Ground-state bootstrap of a loop of three Josephson junctions

Superconducting islands 1 and 2 and the ground, 0, are joined by the junctions 1–0 (area 0.5), 1–2 (flux phase π) and 2–0. A junction of the default area, 1, has capacitance C and Josephson energy 15, in units of e²/2C. A further capacitance 0.5C joins each of 1–0 and 2–0. H = 4nᵀc⁻¹n + V, where c is the capacitance matrix in units of C, nⱼ = −i ∂/∂φⱼ counts Cooper pairs, with no cut-off, and
  V = −7.5 cos φ₁ − 15 cos φ₂ + 15 cos(φ₁ − φ₂).
Bound the ground energy E₀ on both sides.

Bounds, including derived ones, are rounded outwards (lower ones down, upper ones up). Gaps and growth factors come from the printed numbers.

Here c = [2, −1; −1, 2.5], so the charging energy is 2.5n₁² + 2n₁n₂ + 2n₂². The ground state is invariant under (φ₁, φ₂) → (−φ₁, −φ₂). For an angle θ, write i[H, θ] = 2κm with [θ, m] = i, and V′ = i[m, V]. The stationarity of m sin tθ is the recursion 2κt⟨m cos tθ m⟩ = ⟨V′ sin tθ⟩ − ½κt³⟨cos tθ⟩. For instance, at t = 1:
  θ = φ₁: κ = 2.5, m = n₁ + 0.4n₂, V′ = 7.5 sin φ₁ + 6 sin φ₂ − 9 sin(φ₁ − φ₂)
    ⟨m cos θ m⟩ = 0.75 − 0.25⟨cos φ₁⟩ − 0.9⟨cos φ₂⟩ − 0.75⟨cos 2φ₁⟩ − 0.6⟨cos(φ₁ + φ₂)⟩ + 0.6⟨cos(φ₁ − φ₂)⟩ + 0.9⟨cos(2φ₁ − φ₂)⟩
  θ = φ₁ − φ₂: κ = 2.5, m = 0.6n₁ − 0.4n₂, V′ = 4.5 sin φ₁ − 6 sin φ₂ − 15 sin(φ₁ − φ₂)
    ⟨m cos θ m⟩ = −1.5 + 0.6⟨cos φ₁⟩ + 0.45⟨cos φ₂⟩ − 0.25⟨cos(φ₁ − φ₂)⟩ − 0.45⟨cos(2φ₁ − φ₂)⟩ − 0.6⟨cos(φ₁ − 2φ₂)⟩ + 1.5⟨cos(2φ₁ − 2φ₂)⟩
  θ = φ₂: κ = 2, m = 0.5n₁ + n₂, V′ = 3.75 sin φ₁ + 15 sin φ₂ + 7.5 sin(φ₁ − φ₂)
    ⟨m cos θ m⟩ = (60 − 30⟨cos φ₁⟩ − 8⟨cos φ₂⟩ − 15⟨cos(φ₁ + φ₂)⟩ + 15⟨cos(φ₁ − φ₂)⟩ − 60⟨cos 2φ₂⟩ + 30⟨cos(φ₁ − 2φ₂)⟩)/32

For a real periodic F, H is the local energy ε = (H exp F)/exp F plus a positive form in the operators ∂ⱼ − ∂ⱼF. Take
  F = 0.5 cos φ₁ + 1.5 cos φ₂ − 1.4 cos(φ₁ − φ₂)
  ∂₁F = −0.5 sin φ₁ + 1.4 sin(φ₁ − φ₂)
  ∂₂F = −1.5 sin φ₂ − 1.4 sin(φ₁ − φ₂)
  ε = −5.0125 − 4.15 cos φ₁ − 10.95 cos φ₂ + 0.3125 cos 2φ₁ + 0.75 cos(φ₁ + φ₂) + 10.75 cos(φ₁ − φ₂) + 2.25 cos 2φ₂ − 1.05 cos(2φ₁ − φ₂) − 2.1 cos(φ₁ − 2φ₂) + 2.45 cos(2φ₁ − 2φ₂)
A sum of squares proves ε ≥ −17.51, so E₀ ≥ −17.51. With more harmonics,
  F = 0.43 cos φ₁ + 1.99 cos φ₂ − 1.84 cos(φ₁ − φ₂) − 0.09 cos 2φ₂ + 0.06 cos(φ₁ − 2φ₂) − 0.09 cos(2φ₁ − 2φ₂)
  ε = −8.507825 − 2.6932 cos φ₁ − 8.7304 cos φ₂ + 0.198725 cos 2φ₁ + 0.5245 cos(φ₁ + φ₂) + 8.3581 cos(φ₁ − φ₂) + 3.2272 cos 2φ₂ − 0.8286 cos(2φ₁ − φ₂) − 0.0774 cos(φ₁ + 2φ₂) − 3.0781 cos(φ₁ − 2φ₂) − 0.7164 cos 3φ₂ + 3.3449 cos(2φ₁ − 2φ₂) + 0.6894 cos(φ₁ − 3φ₂) + 0.0324 cos 4φ₂ − 0.1161 cos(3φ₁ − 2φ₂) − 0.7446 cos(2φ₁ − 3φ₂) − 0.0324 cos(φ₁ − 4φ₂) + 0.828 cos(3φ₁ − 3φ₂) + 0.0441 cos(2φ₁ − 4φ₂) − 0.0378 cos(3φ₁ − 4φ₂) + 0.0405 cos(4φ₁ − 4φ₂)
Now ε ≥ −17.05, so E₀ ≥ −17.05.

At level L, an operator O combines products of up to L of V's exponentials, and of up to L − 1 with one nⱼ. Every state has ⟨O†O⟩ ≥ 0, and the ground state is stationary and has ⟨O†[H, O]⟩ ≥ 0 too. The least and greatest ⟨H⟩ that they allow bound E₀, by exactly checked semidefinite duals. The gap is from the lower bound to the best trial energy, relative to the zero-point energy, E₀ − min V ≈ 5.68.

L | operators | lower, from ⟨O†O⟩ alone | lower | upper | gap | seconds
1 | 9 | −17.49 | −17.33 | none | 0.090 | 0.06
2 | 33 | −16.853 | −16.8285 | −15.78 | 0.0014 | 0.3
3 | 75 | −16.8255 | −16.82050 | −16.758 | 3.2×10⁻⁵ | 4
4 | 135 | −16.8219 | −16.8203243 | −16.797 | 8.5×10⁻⁷ | 42

Trial states give E₀ ≤ −14.56 (a product state) and E₀ ≤ −16.8203195 (all |nⱼ| ≤ 15). With constraints left out at level 2:

restriction | lower | distance from the best trial energy grows by
no exponential multiplies an nⱼ | −16.918 | ×12
only multiples of one term's angle | −16.833 | ×1.6
⟨O†[H, O]⟩ ≥ 0 only at level 1, stationarity kept | −16.851 | ×3.8
no product of two exponentials | −16.871 | ×6.2
no new operator uses φ₂ | −16.868 | ×5.8

The constraints bound other means too. The last two columns are uncertified.

mean of | certified at level 2, with ⟨H⟩ ≤ the trial energy | an optimum of ⟨O†O⟩ ≥ 0 at level 1 | product state
cos φ₁ | [−0.6004, −0.5936] | −0.49 | −0.77
cos(φ₁ − φ₂) | [−0.7958, −0.7907] | −0.77 | −0.69
cos φ₂ | [0.8133, 0.8169] | 0.79 | 0.90
n₁² | [0.553, 0.571] | 0.43 | 0.47
n₁n₂ | [−0.649, −0.635] | −0.54 | 0 within 10⁻⁴
n₂² | [1.353, 1.368] | 1.15 | 1.22

The mean of −7.5 cos φ₁ is provably positive, so that term is frustrated. O = 0.7 sin φ₁ − sin φ₂ + 0.8 sin(φ₁ − φ₂) has zero mean, ⟨O[H, O]⟩ ≤ 3.867 and ⟨O²⟩ ≥ 1.43, so E₁ − E₀ ≤ 2.705 (diagonalization gives 2.453). With a flux phase of 0 on junction 1–2 instead, level 2 and a trial state put E₀ in [−28.5492, −28.5474], lower by at least 11.7. With a flux phase of π/2 on junction 1–2 instead, level 2 and a trial state put E₀ in [−24.7023, −24.7008], lower by at least 7.88.